The spinless Salpeter equation for a particle of mass 0.5 in a power plus a logarithm

In the continuum in three dimensions (ħ = c = 1), H = √(p² + 0.25) + V(r), with V = r² − ln r. Bound the lowest level E for ℓ = 0, 1 and 3. Gaps are relative to the kinetic energy, without the rest mass.

Bounds are rounded outwards (lower ones down, upper ones up). Gaps and other percentages come from the printed numbers.

Two local substitutes for the root give lower bounds. One is Herbst's inequality, which in the sector ℓ is |p| ≥ C/r with C = 2Γ(ℓ/2 + 1)²/Γ(ℓ/2 + ½)². It's applied after √(p² + 0.25) ≥ s|p| + 0.5√(1 − s²) for any s in [0, 1]. The other uses that the square root is operator monotone: for any φ(r), 0.25 + p² ≥ M = 0.25 + φ′ + (2ℓ + 2)φ/r − φ², so H ≥ V + √M if M ≥ 0. From above, the root lies below each tangent (0.25 + p² + μ²)/(2μ), which gives a Schrödinger operator, and Ritz's method can take it exactly in momentum space. All bounds are proved in interval arithmetic. Brackets show the gap to the best bound on the other side.

For ℓ = 0, where the kinetic energy is about 0.933 (uncertified):
- With C = 2/π and s = 0.83, V + 0.83C/r ≥ 1.5023, with its minimum at r ≈ 0.89, and the mass adds about 0.2789, so E ≥ 1.781 (93%).
- φ = 3.5r/(4 + r²) gives M = 0.25 + 10.5/(4 + r²) − 19.25r²/(4 + r²)² and E ≥ 2.241 (44%), tightest at r ≈ 0.90.
- φ = 5r/(4 + r²) − 0.26r e^(−0.2r) gives M = 0.25 − 0.78e^(−0.2r) + 0.052r e^(−0.2r) − 0.0676r²e^(−0.4r) + 15/(4 + r²) + 2.6r²e^(−0.2r)/(4 + r²) − 35r²/(4 + r²)² and E ≥ 2.274 (40%), tightest at r ≈ 0.95.
- The best φ solves a Klein–Gordon problem: a validated node count shows 0.25 + p² ≥ max(2.501 − V, 0)², so E ≥ 2.501 (16%).
- The nonrelativistic tangent μ = 0.5 adds 0.5 to the level of p² + V, at most 2.9335, so E ≤ 3.434 (100%).
- The tangent μ = 1.49 adds about 0.8289 to the level of p²/2.98 + V, at most 1.9087, so E ≤ 2.738 (25%).
- The radial function e^(−1.6r) has ⟨V⟩ ≈ 1.4122 and ⟨p²⟩ = 2.56, so Jensen's inequality would put its kinetic term below 1.6764. Its momentum density, ∝ p²/(p² + 2.56)⁴, gives about 1.4733, so E ≤ 2.886 (41%).
- Polynomials of 4, 6 and 8 terms times e^(−5r) give E ≤ 2.67967, 2.64940 and 2.64925 (1.4 s).
So 2.501 ≤ E ≤ 2.64925, a gap of 16%. The last Ritz step gained 0.10% of that.

For ℓ = 1, where the kinetic energy is about 1.54 (uncertified):
- With C = π/2 and s = 0.95, V + 0.95C/r ≥ 2.47, with its minimum at r ≈ 1.1, and the mass adds about 0.156, so E ≥ 2.62 (51%).
- φ = 1.8r e^(−0.5r) gives M = 0.25 + 9e^(−0.5r) − 0.9r e^(−0.5r) − 3.24r²e^(−r) and E ≥ 2.99 (27%), tightest at r ≈ 1.0.
- φ = 2.5r e^(−0.5r) − 5.4r/(25 + r²) gives M = 0.25 + 12.5e^(−0.5r) − 1.25r e^(−0.5r) − 27/(25 + r²) − 6.25r²e^(−r) + 27r²e^(−0.5r)/(25 + r²) − 18.36r²/(25 + r²)² and E ≥ 3.06 (23%), tightest at r ≈ 1.1.
- The best φ gives E ≥ 3.317 (6.2%).
- The nonrelativistic tangent μ = 0.5 adds 0.5 to the level of p² + V, at most 4.6210, so E ≤ 5.121 (117%).
- The tangent μ = 2.1 adds about 1.1095 to the level of p²/4.2 + V, at most 2.3906, so E ≤ 3.501 (12%).
- The radial function r e^(−2.2r) has ⟨V⟩ ≈ 1.52507 and ⟨p²⟩ = 4.84, so Jensen's inequality would put its kinetic term below 2.2562. Its momentum density, ∝ p⁴/(p² + 4.84)⁶, gives about 2.06595, so E ≤ 3.592 (18%).
- Polynomials of 4, 6 and 8 terms times r e^(−4r) give E ≤ 3.41713, 3.41212 and 3.41187 (1.6 s).
So 3.317 ≤ E ≤ 3.41187, a gap of 6.2%. The last Ritz step gained 0.26% of that.

For ℓ = 3, where the kinetic energy is about 2.62 (uncertified):
- With C = 9π/8 and s = 0.99, V + 0.99C/r ≥ 4.114, with its minimum at r ≈ 1.3, and the mass adds about 0.071, so E ≥ 4.18 (25%).
- φ = 3.4r e^(−0.5r) gives M = 0.25 + 30.6e^(−0.5r) − 1.7r e^(−0.5r) − 11.56r²e^(−r) and E ≥ 4.54 (12%), tightest at r ≈ 1.3.
- φ = 4.4r e^(−0.5r) − 0.34r e^(−0.2r) gives M = 0.25 − 3.06e^(−0.2r) + 0.068r e^(−0.2r) − 0.1156r²e^(−0.4r) + 39.6e^(−0.5r) − 2.2r e^(−0.5r) + 2.992r²e^(−0.7r) − 19.36r²e^(−r) and E ≥ 4.59 (9.8%), tightest at r ≈ 1.4.
- The best φ gives E ≥ 4.808 (1.5%).
- The nonrelativistic tangent μ = 0.5 adds 0.5 to the level of p² + V, at most 8.2910, so E ≤ 8.791 (152%).
- The tangent μ = 3.2 adds about 1.6391 to the level of p²/6.4 + V, at most 3.2901, so E ≤ 4.930 (4.7%).
- The radial function r³ e^(−3.3r) has ⟨V⟩ ≈ 1.8125 and ⟨p²⟩ = 10.89, so Jensen's inequality would put its kinetic term below 3.3377. Its momentum density, ∝ p⁸/(p² + 10.89)¹⁰, gives about 3.1663, so E ≤ 4.979 (6.5%).
- Polynomials of 4, 6 and 8 terms times r³ e^(−6r) give E ≤ 4.84789, 4.84703 and 4.84688 (1.7 s).
So 4.808 ≤ E ≤ 4.84688, a gap of 1.5%. The last Ritz step gained 0.39% of that.

The step from ℓ = 0 to ℓ = 1 is therefore between 0.66 and 0.92.